A quantum dot of twelve unit cubes in three layers

Layer 1:
· A · ·
· B C ·
D E F ·

Layer 2:
· · · ·
· G H I
· J K ·

Layer 3:
· · · ·
· · · ·
· L · ·

Layers are stacked along z, with x to the right and y up the page. Bound the lowest eigenvalue λ of the continuum −∇² in the union of A to L, with ψ = 0 on its surface. Then bound the probabilities of some well-occupied cubes.

Bounds, including those on probabilities, are rounded outwards (lower ones down, upper ones up). Gaps and the probabilities' ranges come from the printed bounds.

Enlarging the dot lowers λ, so the enclosing 4×3×3 box gives λ ≥ π²(1/16 + 1/9 + 1/9) ≥ 2.810. The ball of the same volume 12, with a radius just under 1.4203, lies lower too (Faber–Krahn), so λ ≥ π²/1.4203² ≥ 4.892. Along a wall-to-wall chord of length ℓ, the kinetic energy is at least π²/ℓ² per unit probability. Summed over the axis-parallel chords through a point, 1/ℓ² is 1/9 + 1/9 + 1/9 = 1/3 in E; 1/9 + 1/4 + 1/4 = 11/18 in B, F, G, H and J; 1/4 + 1/4 + 1/4 = 3/4 in C and K; 1/9 + 1 + 1 = 19/9 in A, D, I and L. So λ ≥ π²/3 ≥ 3.289.

A plane section, which costs at least its own lowest level (certified separately), can replace two of the chords. Each cube then pays for its section and for the chord normal to it.

normal | sections and their lower bounds | a cheapest cube | λ ≥
x | ABEGJL 4.48; CFHK 4.93; D, I 19.73 | E: 4.48 + π²/9 | 5.57
y | DEFJKL 4.47; BCGHI 4.69; A 19.73 | E: 4.47 + π²/9 | 5.56
z | ABCDEF 4.47; GHIJK 4.69; L 19.73 | E: 4.47 + π²/9 | 5.56

The inscribed 2×2×2 box BCEFGHJK gives λ ≤ 3π²/4 ≤ 7.403. A better trial state mixes the normalized ground states of four boxes, each extended by zero: u₁ on BCEFGHJK (2×2×2, level 7.403), u₂ on ABE (1×3×1, level 20.84), u₃ on EJL (1×1×3, level 20.84) and u₄ on GHI (3×1×1, level 20.84). Where they overlap, (∫uᵢuⱼ, ∫∇uᵢ·∇uⱼ) is (0.291, 1.77) for u₁u₂, u₁u₃ and u₁u₄; (0.128, 1.55) for u₂u₃. These are rounded to the safe side, and ψ = 100u₁ + 3u₂ + 3u₃ + 3u₄ has ∫ψ² ≥ 10553.104 and ∫|∇ψ|² ≤ 77806.58, so λ ≤ 7.373.

Hersch's method gives each shared face its own number p, and adds p∫ψ² over that face to the energy on one side and −p∫ψ² on the other, which changes nothing in total. Each cube then separates into intervals with these Robin coefficients at their ends (∞ at walls), and λ is at least the lowest cube's level. The table gives each interval's two coefficients and its ground state, with rounded constants and coordinates measured within the cube, and adds up the exact levels, each rounded down.

cube | x ends: ground state | y | z | level ≥
A | (∞, ∞): sin(πx) | (−3.58, ∞): sinh(3.57(1−y)) | (∞, ∞): sin(πz) | 9.86 − 12.78 + 9.86 = 6.94
B | (∞, 0.19): sin(1.68x) | (−0.14, 3.58): sin(1.14(1−y) + 0.31) | (∞, 0.17): sin(1.67z) | 2.83 + 1.30 + 2.79 = 6.92
C | (−0.19, ∞): sin(1.44(1−x)) | (0.14, ∞): sin(1.66(1−y)) | (∞, −0.17): sin(1.45z) | 2.07 + 2.73 + 2.11 = 6.91
D | (∞, −3.58): sinh(3.57x) | (∞, ∞): sin(πy) | (∞, ∞): sin(πz) | −12.78 + 9.86 + 9.86 = 6.94
E | (3.58, −0.05): sin(1.20x + 0.32) | (∞, 0.14): sin(1.66y) | (∞, 0.14): sin(1.66z) | 1.45 + 2.73 + 2.73 = 6.91
F | (0.05, ∞): sin(1.60(1−x)) | (∞, −0.14): sin(1.48y) | (∞, −0.14): sin(1.48z) | 2.56 + 2.17 + 2.17 = 6.90
G | (∞, 0.12): sin(1.64x) | (−0.17, ∞): sin(1.45(1−y)) | (−0.17, ∞): sin(1.45(1−z)) | 2.70 + 2.11 + 2.11 = 6.92
H | (−0.12, 3.58): sin(1.16(1−x) + 0.31) | (0.17, ∞): sin(1.67(1−y)) | (0.17, ∞): sin(1.67(1−z)) | 1.33 + 2.79 + 2.79 = 6.91
I | (−3.58, ∞): sinh(3.57(1−x)) | (∞, ∞): sin(πy) | (∞, ∞): sin(πz) | −12.78 + 9.86 + 9.86 = 6.94
J | (∞, 0.19): sin(1.68x) | (∞, 0.17): sin(1.67y) | (−0.14, 3.58): sin(1.14(1−z) + 0.31) | 2.83 + 2.79 + 1.30 = 6.92
K | (−0.19, ∞): sin(1.44(1−x)) | (∞, −0.17): sin(1.45y) | (0.14, ∞): sin(1.66(1−z)) | 2.07 + 2.11 + 2.73 = 6.91
L | (∞, ∞): sin(πx) | (∞, ∞): sin(πy) | (−3.58, ∞): sinh(3.57(1−z)) | 9.86 + 9.86 − 12.78 = 6.94

Hence λ ≥ 6.90, set by F, which beats the planes' 5.57. Subdividing tightens this. Each row below uses the optimal p on its grid for the lower bound, and Rayleigh–Ritz with piecewise triquadratic functions for the upper one. Graded parts grow as 1:3:5 from both ends.

parts per side | numbers p | functions | lower | upper | gap/upper | time
1 | 16 | 35 | 6.92 | 7.27 | 4.8% | 20 ms
2 equal | 208 | 487 | 7.00 | 7.18 | 2.5% | 40 ms
4 equal | 1984 | 4943 | 7.075 | 7.156 | 1.1% | 0.5 s
4 graded | 1984 | 4943 | 7.098 | 7.150 | 0.73% | 0.5 s
6 graded | 7056 | 17975 | 7.120 | 7.147 | 0.38% | 4.2 s

Add a potential ±v where the ground state has probability P. As a trial state it gives λ(±v) ≤ λ ± vP, so with λ ≤ 7.147, Hersch's lower bounds on λ(+v) and λ(−v) confine P.

place | v | λ(+v) ≥ | λ(−v) ≥ | proved range of P | best trial state
B | 2 | 7.332 | 6.797 | 9.2% to 17.5% | 13.1%
H | 2 | 7.328 | 6.802 | 9.0% to 17.3% | 12.9%
E | 2 | 7.325 | 6.805 | 8.9% to 17.1% | 12.8%